Bounds on the lowest ²Σ⁺ and ⁴Σ⁺ levels of LiHeH³⁺ (line with spacings R and 3R/2, R = 1.25 bohr)

Three electrons move in the continuum around fixed nuclei: Li, He and H lie on a line in that order, with spacings R and 3R/2, where R = 1.25. In atomic units Ĥ = h₁ + h₂ + h₃ + 1/r₁₂ + 1/r₁₃ + 1/r₂₃, with h = −∇²/2 − 3/r_Li − 2/r_He − 1/r_H. Energies omit the nuclear repulsion, 6/1.25 + 2/1.875 + 3/3.125 ≈ 6.827. The point group is C∞v, of whose rotations about the z axis only multiples of 45° are used to sort the states. In each of the sectors ²Σ⁺ (totally symmetric) and ⁴Σ⁺, the levels are E₀ ≤ E₁ ≤ …, with each multiplet counted once. Enclose E₀.

Bounds are rounded outwards (lower ones and ρ down, upper ones up). Percentage gaps come from the printed numbers.

The simplest bound unites the centres. With the hydrogen-like g_A = −∇²/2 − 6/r_A, h = (1/2)g_Li + (1/3)g_He + (1/6)g_H, so dropping the repulsion and filling each g's shells gives at least −40.5 for doublets (1s² 2s) and −27 for quartets (1s 2s 2p). The states of h below −0.84 are counted by the eigenvalues above 1 of its Birman–Schwinger kernel. Expanding that in 1950 Sturmians, with a bound on the rest, shows that eigenvalue number 31 is at most 0.977, so there are only 30: 10×σ + 6×π + 3×δ + φ. Gaussian orbitals |i⟩ approximate those, and 3×σ + 2×π more allow for correlation. Bounds on their residuals prove h ≥ Σ eᵢ|i⟩⟨i| − 0.84(1 − P), where P projects on all 37. These are the main ones used below, with their radius about the centre of charge, their mean inverse distance from each kind of centre (which shows where they sit) and their e:

orbital | √⟨r²⟩ | ⟨1/r_Li⟩ | ⟨1/r_He⟩ | ⟨1/r_H⟩ | e
1σ | 1.02 | 2.85 | 0.94 | 0.34 | −6.515
2σ | 0.881 | 1.08 | 2.09 | 0.51 | −4.535
1π | 1.48 | 0.86 | 0.78 | 0.37 | −2.779
3σ | 2.04 | 0.52 | 0.72 | 0.98 | −2.517
4σ | 2.1 | 0.81 | 0.54 | 0.44 | −2.280
5σ | 2.2 | 0.68 | 0.75 | 0.36 | −1.918
1δ | 2.4 | 0.49 | 0.49 | 0.33 | −1.588
6σ | 2.7 | 0.53 | 0.57 | 0.74 | −1.480
1φ | 3.6 | 0.32 | 0.32 | 0.26 | −1.005

Without repulsion a configuration has its bare energy, the sum of its e. Bazley's projection restores part of the repulsion: by Cauchy–Schwarz, 1/r₁₂ is at least the operator that is (Q r₁₂ Q)⁻¹ on a set Q of orbital pairs and 0 elsewhere. One use of it is to split Ĥ into pairs, as half the sum of hᵢ + hⱼ + 2/rᵢⱼ. Each term is then above −9.579 (³Σ⁺) as a triplet and −10.336 (¹Σ⁺) as a singlet. That gives (3/4)(−9.579 − 10.336) ≥ −14.937 for doublets, which have on average 3/2 pairs of each kind, and (3/2)(−9.579) ≥ −14.369 for quartets, whose three pairs are all triplets. With the three projected repulsions kept together, a state with an electron outside P is only known to lie above the other two electrons' bound plus that electron's −0.84. That is a ceiling on the bounds, at −11.561 − 0.84 = −12.401 for doublets and −10.298 − 0.84 = −11.138 for quartets. With all pairs in Q, the sectors with the lowest bounds are:

sector | lowest configuration | bare | configurations | E₀ ≥
²Σ⁺ | (1σ)² 2σ | −6.515 − 6.515 − 4.535 = −17.565 | 1933 | −14.468
²Π | (1σ)² 1π | −6.515 − 6.515 − 2.779 = −15.809 | 2816 | −12.992
²Δ | (1σ)² 1δ | −6.515 − 6.515 − 1.588 = −14.618 | 2081 | ceiling
²Φ | (1σ)² 1φ | −6.515 − 6.515 − 1.005 = −14.035 | 1402 | ceiling
⁴Σ⁺ | 1σ 2σ 3σ | −6.515 − 4.535 − 2.517 = −13.567 | 797 | −11.859
⁴Π | 1σ 2σ 1π | −6.515 − 4.535 − 2.779 = −13.829 | 1313 | −11.766
⁴Δ | 1σ 2σ 1δ | −6.515 − 4.535 − 1.588 = −12.638 | 955 | ceiling
⁴Σ⁻ | 1σ (1π)² | −6.515 − 2.779 − 2.779 = −12.073 | 667 | ceiling
⁴Φ | 1σ 2σ 1φ | −6.515 − 4.535 − 1.005 = −12.055 | 634 | ceiling

The next bare energies in ²Σ⁺ are 1σ (2σ)² at −15.585, (1σ)² 3σ at −15.547 and (1σ)² 4σ at −15.310. The next bare energies in ⁴Σ⁺ are 1σ 2σ 4σ at −13.330, 1σ 2σ 5σ at −12.968 and 1σ 2σ 6σ at −12.530. With Q limited to pairs of the lowest orbitals (28 s in all), the ceiling and the first two levels' bounds are:

orbitals | ²Σ⁺ ceiling | E₀ ≥ | E₁ ≥ | ⁴Σ⁺ ceiling | E₀ ≥ | E₁ ≥
2 | −12.553 | −14.736 | −14.231 | −11.197 | −12.875 | −12.638
4 | −12.548 | −14.729 | −14.226 | −11.197 | −12.875 | −12.638
5 | −12.544 | −14.706 | −13.985 | −11.182 | −12.623 | −12.261
7 | −12.516 | −14.667 | −13.349 | −11.176 | −11.936 | −11.817
12 | −12.511 | −14.644 | −13.333 | −11.168 | −11.917 | −11.611
18 | −12.501 | −14.631 | −13.320 | −11.166 | −11.909 | −11.599
30 | −12.498 | −14.621 | −13.313 | −11.163 | −11.901 | −11.593
33 | −12.473 | −14.584 | −13.284 | −11.158 | −11.892 | −11.582
37 | −12.401 | −14.468 | −13.200 | −11.138 | −11.859 | −11.547

For a normalized ψ of K symmetrized correlated Gaussians, λ = ⟨Ĥ⟩ is an upper bound and r = (Ĥ − λ)ψ is the residual. If λ < ρ ≤ E₁, then (Ĥ − E₀)(Ĥ − ρ) ≥ 0, which gives Temple's E₀ ≥ λ − ‖r‖²/(ρ − λ). Even with half its kinetic energy, h is certified to stay above −12.1. So with T the electrons' kinetic energy and any s > 0, Ĥ + c ≥ (T + s)/2 for c = 36.3 + s/2. Dividing the product by Ĥ + c discounts the residual's short wavelengths, and gives the weighted bound E₀ ≥ λ − μ(ρ + c)/(ρ − λ) for a certified μ ≥ 2⟨r|(T + s)⁻¹|r⟩. Both norms are rounded up far enough to cover the rounding of λ.

²Σ⁺ has ρ = −13.2, s = 10 and c = 41.3:

K | λ | ‖r‖² | μ | Temple's bound | weighted bound | seconds
4 | −14.010 | 33.4 | 0.320 | −55.3 | −25.112 | 0.2
8 | −14.153 | 25.3 | 0.182 | −40.8 | −19.520 | 0.5
16 | −14.240 | 19.9 | 0.0826 | −33.4 | −16.472 | 1.2
32 | −14.275 | 12.1 | 0.0264 | −25.6 | −14.966 | 3.4
64 | −14.286 | 6.09 | 0.00756 | −19.90 | −14.482 | 11
128 | −14.2899 | 3.03 | 0.00174 | −17.07 | −14.3348 | 32
256 | −14.29061 | 1.55 | 0.000370 | −15.72 | −14.30015 | 110

In the last row ρ − λ = 1.09061, so the weighted bound subtracts 0.000370·28.1/1.09061 ≤ 0.00954.

⁴Σ⁺ has ρ = −11.547, s = 10 and c = 41.3:

K | λ | ‖r‖² | μ | Temple's bound | weighted bound | seconds
4 | −11.615 | 23.2 | 0.218 | −352.8 | −107.000 | 0.1
8 | −11.717 | 15.4 | 0.0940 | −102.4 | −28.169 | 0.3
16 | −11.780 | 12.6 | 0.0588 | −65.9 | −19.289 | 0.7
32 | −11.811 | 8.26 | 0.0219 | −43.1 | −14.280 | 2.0
64 | −11.821 | 4.95 | 0.00691 | −29.9 | −12.572 | 7.1
128 | −11.824 | 2.53 | 0.00181 | −20.96 | −12.019 | 25
256 | −11.8255 | 1.31 | 0.000366 | −16.53 | −11.8647 | 100

In the last row ρ − λ = 0.2785, so the weighted bound subtracts 0.000366·29.753/0.2785 ≤ 0.0392.

Here are the lower bounds together. In brackets is each one's gap to the best upper bound, relative to the ionization energy (the ion's ground energy, from a separate trial function, less this level's upper bound: −11.453 + 14.290 = 2.837 for ²Σ⁺) and the mean electron repulsion (1.635 for ⁴Σ⁺).

method | ²Σ⁺ | ⁴Σ⁺
united centres | −40.5 (924%) | −27 (928%)
bare | −17.565 (115%) | −13.567 (107%)
pairs | −14.937 (23%) | −14.369 (156%)
Bazley, 37 orbitals | −14.468 (6.3%) | −11.859 (2.0%)
Temple | −15.72 (50%) | −16.53 (288%)
weighted | −14.30015 (0.34%) | −11.8647 (2.4%)
E₀ ∈ | [−14.30015, −14.29061] | [−11.859, −11.8255]

⁴Σ⁺ − ²Σ⁺ is in [2.43161, 2.47465], and the first row whose bound on ⁴Σ⁺ proves that order is "bare". Adding at least 6.826 for the centres puts ²Σ⁺ above −7.475, at least 1.747 above separated ground-state Li⁺ + He⁺ + H⁺ (at most −(3 − 5/16)² − 2 ≤ −9.222, by a screened 1s² trial function). Adding at least 6.826 for the centres puts ⁴Σ⁺ above −5.033, at least 1.967 above separated ground-state Li²⁺ + He⁺ + H (−9/2 − 2 − 1/2 = −7). The lowest doublet is ²Σ⁺, as the same methods give ²Π ≥ −12.992 and at least −12.401 in every other sector. The lowest quartet is ⁴Σ⁺, as the same methods give ⁴Π ≥ −11.766 and at least −11.138 in every other sector. The last trial functions have these means, which are not bounds (Σ runs over the electrons or their pairs, and equivalent centres are averaged):

state | kinetic energy | r₁₂ | Σ1/rᵢⱼ | Σ1/r_Li | Σ1/r_He | Σ1/r_H
²Σ⁺ | 9.717 | 1.35 | 3.018 | 6.050 | 3.815 | 1.244
⁴Σ⁺ | 8.462 | 2.28 | 1.635 | 4.257 | 3.579 | 1.992